The transverse-field Ising model on a sawtooth chain of 4 triangles, at Γ = 3

With Pauli matrices on 9 sites, H = C − Γ Σ Xᵢ and C = Σ J ZᵢZⱼ over 12 bonds:
J = 1 on 1–2, 1–3, 2–3, 3–4, 3–5, 4–5, 5–6, 5–7, 6–7, 7–8, 7–9, 8–9
Bound the lowest energy E₀.

Bounds are rounded outwards (lower ones down, upper ones up), and the values g(b) are rounded down before they are summed. Errors come from the printed bounds.

C is least, −4, in 162 configurations, such as {3,7} down, which frustrates 1–2, 4–5, 5–6, 8–9. So −4 − 9×3 = −31 ≤ E₀ ≤ −27, the energy with every X = 1. Give each site half of its bonds' energy, of size at most ½Σ|J|. Xᵢ anticommutes with that, so E₀ ≥ −6×√(3² + 1²) − 3×√(3² + 2²) ≥ −29.791. That ignores frustration. Sharing out only 0.7C, and bounding the rest by C's minimum, E₀ ≥ −0.3×4 − 6×√(3² + 0.7²) − 3×√(3² + 1.4²) ≥ −29.616.

No off-diagonal element is positive, so E₀ ≥ min Hψ/ψ over configurations, for any ψ > 0 (Barta). Take ψ = r^(C/2) with r = 0.864. If flipping site i raises C by 2bᵢ, then Hψ/ψ = Σ g(bᵢ) with g(b) = −b/2 − 3×0.864ᵇ, which is at least −3.672 at b = 4, −3.24 at 2, −3 at 0, −3.019 at −2, −3.384 at −4. The worst configuration at each value of C:
C | configurations | down spins of the worst | Hψ/ψ
−4 | 162 | {3,7} | 2g(4) + 7g(0) ≥ −28.344
0 | 216 | {1,5} | g(4) + g(2) + 4g(0) + 3g(−2) ≥ −27.969
4 | 108 | {3} | g(4) + 3g(0) + 4g(−2) + g(−4) ≥ −28.132
8 | 24 | {1} | g(2) + g(0) + 5g(−2) + 2g(−4) ≥ −28.103
12 | 2 | {} | 6g(−2) + 3g(−4) ≥ −28.266
So Barta's bound is E₀ ≥ −28.344.

The eigenvector certifies −27.85089 ≤ E₀ ≤ −27.85088. It has mean X ≈ 0.97, and weight ≈ 0.52 on the 162 minima of C. Optimized Barta and Rayleigh bounds, with sizes counted after symmetry, and errors from that upper end relative to the 0.85088 that it gains below −27:
  log ψ ∝ C (1 parameter): −28.336 (57%) and −27.8478 (0.36%)
  a weight per bond (5 parameters): −28.164 (37%) and −27.8479 (0.35%)
  + ZᵢZⱼ at distance 2 (10 parameters): −27.899 (5.7%) and −27.85081 (<0.01%)
  + all ZᵢZⱼ (13 parameters): −27.890 (4.6%) and −27.85084 (<0.01%)
  + any function of each bᵢ (17 parameters): −27.8550 (0.48%) and −27.85087 (<0.01%)
Minimizing ⟨H⟩ subject only to ⟨O†O⟩ ≥ 0 needs no enumeration. It gives −27.869 (2.1%; 43 moments) with O spanned by 1 and single Paulis, −27.869 (2.1%; 86 moments) with bond ZZ too and −27.85089 (<0.01%; 444 moments, 0.4 s) with all bond strings.

The two simple lower bounds at other fields, each retuned, with wC shared out among the sites and the rest bounded by C's minimum:
Γ | w | anticommutation ≥ | r | Barta ≥ | E₀ ≤
0.25 | 0.05 | −6.14 | 0.51 | −5.79 | −5.47
1 | 0.25 | −12.54 | 0.712 | −11.52 | −10.89
10 | 1 | −90.90 | 0.953 | −90.50 | −90.28